Forces and potentials from energy bounds for ¹Ag, ³B₃u and ¹B₃u in Li₂H₂⁶⁺ (square, R = 1.25 bohr)

Two electrons move in the continuum around fixed nuclei: Li(1), H(1), Li(2) and H(2) go round a square of side R, where R = 1.25. In atomic units Ĥ = h₁ + h₂ + 1/r₁₂, with h = −∇²/2 − 3/r_Li(1) − 1/r_H(1) − 3/r_Li(2) − 1/r_H(2). Energies omit the nuclear repulsion, 4·3/1.25 + 1/1.7678 + 9/1.7678 ≈ 15.257. The point group is D2h, with Li(1) at (0.88, 0, 0), H(1) at (0, 0.88, 0), Li(2) at (−0.88, 0, 0) and H(2) at (0, −0.88, 0). In each of the sectors ¹Ag (totally symmetric), ³B₃u (transforming like x) and ¹B₃u, the levels are E₀ ≤ E₁ ≤ …, with each multiplet counted once. What does an enclosure of E₀ prove about the exact state?

Bounds are rounded outwards (lower ones and ρ down, upper ones up), and the factor 2λ + 2c − s is rounded up. Relative widths come from the printed numbers.

Certified lower bounds on the levels of h include −8.110 (1ag), −7.638 (1b₃u), −4.734 (2ag) and −3.094 (2b₃u). Their sums bound the levels of Ĥ, as the repulsion is positive. Bazley's projection, 1/r₁₂ ≥ (Q r₁₂ Q)⁻¹ with Q spanned by the pairs of 39 orbitals, restores part of it:

sector | some low configurations without repulsion | Bazley's E₀ ≥ | Bazley's E₁ ≥
¹Ag | (1ag)² −16.220, (1b₃u)² −15.276, 1ag 2ag −12.844 | −15.318 | −13.982
³B₃u | 1ag 1b₃u −15.748, 1b₃u 2ag −12.372, 1ag 2b₃u −11.204 | −15.130 | −11.616
¹B₃u | 1ag 1b₃u −15.748, 1b₃u 2ag −12.372, 1ag 2b₃u −11.204 | −14.189 | −11.387

A normalized ψ of K correlated Gaussians has λ = ⟨Ĥ⟩ and r = (Ĥ − λ)ψ. Even with half its kinetic energy, h is certified to stay above −14.1. So with T the electrons' kinetic energy and any s > 0, Ĥ + c ≥ (T + s)/2 for c = 28.2 + s/2. Given ρ ≤ E₁ and μ ≥ ⟨r|(Ĥ + c)⁻¹|r⟩, the weighted Temple inequality bounds λ − E₀ by ε = μ(ρ + c)/(ρ − λ). Where Bazley's bound on E₀ is closer, ε is the distance to that. The part χ of ψ orthogonal to the exact state lies above ρ and has ⟨χ|Ĥ − E₀|χ⟩ ≤ ε, so ‖χ‖² ≤ b = ε/(ρ − λ) and ⟨χ|T|χ⟩ ≤ τ = 2ε + (2λ + 2c − s)b. By hydrogen's inequality ⟨χ|1/r|χ⟩ ≤ ‖χ‖‖∇χ‖, its 1/r₁₂ is at most √(bτ), and its Σ1/r over both electrons twice that. For an operator A ≥ 0, √⟨A⟩ obeys the triangle inequality, so the exact mean lies between the two values (√⟨ψ|A|ψ⟩ ± √⟨χ|A|χ⟩)², once the larger is divided by 1 − b. Each step is rounded outwards, with μ covering the rounding of λ, and each ± has one more unit in its last digit for the rounding of the root before it.

¹Ag has ρ = −13.982, s = 5 and c = 30.7. Some smaller bases give:

K | λ | μ | ε | b | τ | √(T in ψ) ± √τ | exact T
16 | −15.290 | 0.00993 | 0.028 | 0.0215 | 0.612 | 2.817 ± 0.784 | [4.1, 13.3]
32 | −15.2943 | 0.00129 | 0.0165 | 0.0126 | 0.359 | 2.816 ± 0.601 | [4.9, 11.9]
64 | −15.29484 | 0.000139 | 0.00178 | 0.00136 | 0.0387 | 2.816 ± 0.198 | [6.8, 9.1]

At K = 128 (37 s), λ = −15.294897 and μ = 1.26×10⁻⁵. Rounding up, ε = 0.000161, b = 0.000161/1.312897 = 0.000123, τ = 2·0.000161 + 25.82·0.000123 = 0.00350 and √(bτ) = 0.000657.

A | mean in ψ | its root ± √(bound in χ) | exact mean | relative width
T | 7.92992 | 2.8160 ± 0.0593 | [7.59, 8.27] | 8.6%
1/r₁₂ | 0.74516 | 0.8632 ± 0.0258 | [0.701, 0.791] | 12%
Σ1/r_Li(1) | 3.41658 | 1.8484 ± 0.0364 | [3.28, 3.56] | 8.2%
Σ1/r_H(1) | 1.73524 | 1.3173 ± 0.0364 | [1.64, 1.84] | 12%

³B₃u has ρ = −11.616, s = 5 and c = 30.7. Some smaller bases give:

K | λ | μ | ε | b | τ | √(T in ψ) ± √τ | exact T
16 | −15.1175 | 0.00317 | 0.0125 | 0.00357 | 0.119 | 3.001 ± 0.346 | [7.0, 11.3]
32 | −15.11873 | 0.000451 | 0.00246 | 0.000703 | 0.0234 | 3.001 ± 0.154 | [8.1, 10.0]
64 | −15.118892 | 4.09×10⁻⁵ | 0.000223 | 6.37×10⁻⁵ | 0.00212 | 3.0006 ± 0.0462 | [8.72, 9.29]

At K = 128 (43 s), λ = −15.1189056 and μ = 3.50×10⁻⁶. Rounding up, ε = 0.0000191, b = 0.0000191/3.5029056 = 5.46×10⁻⁶, τ = 2·0.0000191 + 26.17·5.46×10⁻⁶ = 0.000182 and √(bτ) = 3.16×10⁻⁵.

A | mean in ψ | its root ± √(bound in χ) | exact mean | relative width
T | 9.00380 | 3.0006 ± 0.0136 | [8.92, 9.09] | 1.9%
1/r₁₂ | 0.612116 | 0.78238 ± 0.00564 | [0.603, 0.621] | 2.9%
Σ1/r_Li(1) | 3.564700 | 1.88804 ± 0.00796 | [3.534, 3.595] | 1.7%
Σ1/r_H(1) | 1.673308 | 1.29356 ± 0.00796 | [1.652, 1.694] | 2.5%

¹B₃u has ρ = −11.387, s = 5 and c = 30.7. Some smaller bases give:

K | λ | μ | ε | b | τ | √(T in ψ) ± √τ | exact T
16 | −14.0518 | 0.00918 | 0.0666 | 0.0250 | 0.841 | 2.730 ± 0.919 | [3, 14]
32 | −14.05550 | 0.00122 | 0.00883 | 0.00331 | 0.112 | 2.731 ± 0.336 | [5.7, 9.5]
64 | −14.055943 | 0.000130 | 0.000941 | 0.000353 | 0.0119 | 2.731 ± 0.111 | [6.8, 8.1]

At K = 128 (42 s), λ = −14.0559891 and μ = 1.25×10⁻⁵. Rounding up, ε = 0.0000905, b = 0.0000905/2.6689891 = 3.40×10⁻⁵, τ = 2·0.0000905 + 28.29·3.40×10⁻⁵ = 0.00115 and √(bτ) = 0.000198.

A | mean in ψ | its root ± √(bound in χ) | exact mean | relative width
T | 7.45632 | 2.7306 ± 0.0341 | [7.27, 7.65] | 5.1%
1/r₁₂ | 1.53462 | 1.2388 ± 0.0142 | [1.499, 1.571] | 4.7%
Σ1/r_Li(1) | 3.26523 | 1.8070 ± 0.0200 | [3.19, 3.34] | 4.6%
Σ1/r_H(1) | 1.72778 | 1.3145 ± 0.0200 | [1.67, 1.79] | 6.9%

The total energy E is E₀ ∈ [λ − ε, λ] plus the centres' own [15.2568, 15.2569]. The virial theorem gives the force on a uniform stretch, −R dE/dR = E + ⟨T⟩:

state | E | E + ⟨T⟩ | dE/dR | the frame tends to
¹Ag | [−0.0383, −0.0379] | [7.5517, 8.2321] | [−6.59, −6.04] | expand
³B₃u | [0.1378, 0.1380] | [9.0578, 9.2280] | [−7.39, −7.24] | expand
¹B₃u | [1.2007, 1.2010] | [8.4707, 8.8510] | [−7.09, −6.77] | expand

The exact means are ordered (with chains of overlapping ones in braces) as follows.
T: {¹B₃u, ¹Ag} < ³B₃u
1/r₁₂: ³B₃u < ¹Ag < ¹B₃u
Σ1/r_Li(1): {¹B₃u, ¹Ag, ³B₃u}, where ¹B₃u lies below ³B₃u
Σ1/r_H(1): {¹Ag, ³B₃u, ¹B₃u}